The vertical singlet–triplet gap of HCS⁻, by partitioning

HCS⁻ lies in the yz plane, with z pointing from C to S and H on the +y side. It has C–H = 1.15 Å, C–S = 1.69 Å and ∠HCS = 105°. Ĥ is the Coulomb Hamiltonian of 12 electrons (12 more are frozen) in 9 orbitals: 6a′² 7a′² 8a′² 9a′² 2a″² 10a′² of Hartree–Fock (RHF) in aug-cc-pVDZ, and the 3 virtual combinations closest to the STO-3G space. Its rounded integrals define a finite-basis problem, not the continuum one. Energies are in mEh, with totals counted from E(RHF) = −435.911 Eh. The Fock levels are 6a′ −781 (54% on S), 7a′ −508 (41% on S), 8a′ −292 (43% on S), 9a′ −197 (53% on C), 2a″ −163 (76% on S), 10a′ −68 (62% on S), 3a″ 409 (76% on C), 11a′ 732 (51% on S) and 12a′ 803 (51% on C). Percentages are uncertified weights of orbitals on atoms and, below, of vectors in excitations i → a of the RHF determinant (only the largest are listed). The active orbitals are then relaxed to minimize the mean energy of the two states below (CASSCF), and keep their names.

Bound G = E(triplet) − E(singlet) between the lowest states of each spin in these orbitals (labels in Cs), from growing sets of perturbatively selected configurations. Bounds are rounded outwards. Widths are taken from the printed bounds; other table entries, intermediate steps and diagnostics use unrounded values.

As an exception, the bounds on G come from the printed bounds on the two energies. The Ritz bound U is rounded up.

Each set starts from the heaviest configuration in its spin's lowest state, as found by an untimed diagonalization. The kept configurations give a Ritz bound U, with residual r. Replacing Ĥ's block among the others by anything smaller gives a lower bound, as a small Schur complement. Two choices are a flat floor q, and a scaled diagonal U + κ(D − U), with D each configuration's mean energy. The best q and κ are found from that whole block, and proved by Cholesky factorizations. For small r, the scaled bound is usually about U − e₂/κ, where e₂ = Σr²/(D − U) is the second-order correction.

The singlet (1316 ¹A′ states) starts from RHF's occupations. Its largest second-order terms are 12.2 (2a″² → 3a″²), 10.6 (9a′ 2a″ → 3a″ 11a′) and 10.4 (8a′ 2a″ → 3a″ 11a′). With a residual norm of 315.83 and q = 90, the flat bound is 46.51 − √(43.49² + 315.83²) ≈ −272.4.
kept | ms | U | ‖r‖ | q | flat bound | e₂ | κ | scaled bound | state that limits κ
1 | 580 | 3.1 | 316 | 90 | −272.4 | 87.4 | 0.24 | −197.4 | 71% 10a′² → 3a″²
6 | 500 | −21.7 | 268 | 90 | −240.8 | 50.3 | 0.28 | −153.0 | 70% 10a′² → 3a″²
25 | 510 | −51.3 | 183 | 322 | −133.9 | 20.0 | 0.54 | −88.3 | 13% 7a′ 10a′ → 3a″²
87 | 470 | −68.2 | 95.5 | 443 | −90.9 | 3.95 | 0.57 | −75.9 | 9.2% 2a″² 10a′² → 3a″² 12a′²
245 | 520 | −70.9 | 59.0 | 581 | −77.8 | 1.32 | 0.59 | −73.5 | 24% 8a′ 9a′ 10a′ → 3a″² 12a′
592 | 940 | −72.17 | 26.8 | 643 | −73.57 | 0.248 | 0.68 | −72.58 | 19% 7a′ 2a″² 10a′² → 3a″² 11a′ 12a′²
With 245 kept, the scaled bound is 1.1 under the uncertified −72.438, and the flat one 5.4. Plain U − e₂ is no bound: with 6 kept it gives −72.0, above that −72.438.

The triplet (1722 ³A″ states) starts from 10a′ → 3a″. Its largest second-order terms are 29.7 (9a′ → 3a″), 15.7 (2a″ 10a′ → 3a″²) and 9.86 (9a′ 10a′ → 3a″ 11a′). With a residual norm of 333.71 and q = 69, the flat bound is 61.60 − √(7.40² + 333.71²) ≈ −272.2.
kept | ms | U | ‖r‖ | q | flat bound | e₂ | κ | scaled bound | state that limits κ
1 | 1100 | 54.2 | 334 | 69 | −272.2 | 149 | 0.09 | −232.0 | 88% 9a′ → 3a″
7 | 1100 | 19.4 | 276 | 310 | −160.8 | 57.9 | 0.47 | −97.0 | 29% 10a′² → 3a″ 12a′
29 | 1100 | −1.9 | 235 | 377 | −126.7 | 34.0 | 0.50 | −67.8 | 35% 10a′² → 3a″ 12a′
106 | 960 | −21.5 | 157 | 379 | −92.9 | 14.0 | 0.53 | −50.1 | 24% 2a″ 10a′² → 3a″² 12a′
312 | 1000 | −33.7 | 83.0 | 387 | −55.8 | 2.97 | 0.62 | −39.0 | 12% 7a′ 2a″ 10a′² → 3a″² 12a′²
781 | 2000 | −36.40 | 36.7 | 858 | −38.16 | 0.466 | 0.65 | −37.17 | 12% 8a′ 2a″² → 3a″ 12a′²
With 312 kept, the scaled bound is 2.1 under the uncertified −36.903, and the flat one 19. Plain U − e₂ is no bound: with 29 kept it gives −35.9, above that −36.903. Ignoring the signs outside the kept 312, as Gershgorin's discs do, would cut κ from 0.62 to −0.69.

Factorizations show that no other symmetry of either spin in this space falls below its bound. Row by row, with the better lower bound, G lies in [−235.1, 251.6], [−75.3, 172.4], [−16.5, 86.4], [18.1, 54.4], [31.9, 39.8] and [35.00, 36.18]. The last is [0.952, 0.985] eV, with a width of 3.3% of the uncertified |G| = 35.53 mEh. In this space the singlet is lower, as row 4 is the first to show.

Varying ∠HCS, with new orbitals and about 45% kept:
∠HCS | singlet | energy | triplet | energy | G
90° | ¹A′, 92% RHF's occupations | [−63.83, −63.35] | ³A″, 86% 10a′ → 3a″ | [−18.53, −17.66] | [44.82, 46.17]
105° | ¹A′, 92% RHF's occupations | [−72.58, −72.17] | ³A″, 85% 10a′ → 3a″ | [−37.17, −36.40] | [35.00, 36.18]
110° | ¹A′, 92% RHF's occupations | [−72.05, −71.61] | ³A″, 86% 10a′ → 3a″ | [−41.45, −40.72] | [30.16, 31.33]
130° | ¹A′, 92% RHF's occupations | [−56.32, −55.99] | ³A″, 88% 10a′ → 3a″ | [−48.40, −47.85] | [7.59, 8.47]
150° | ¹A′, 90% RHF's occupations | [−26.39, −26.10] | ³A″, 89% 10a′ → 3a″ | [−41.72, −41.29] | [−15.62, −14.90]
170° | ¹A′, 81% RHF's occupations | [2.55, 2.75] | ³A″, 90% 10a′ → 3a″ | [−30.90, −30.71] | [−33.65, −33.26]

So G falls at each step from 90° to 170°, and it has opposite signs at 130° and 150°.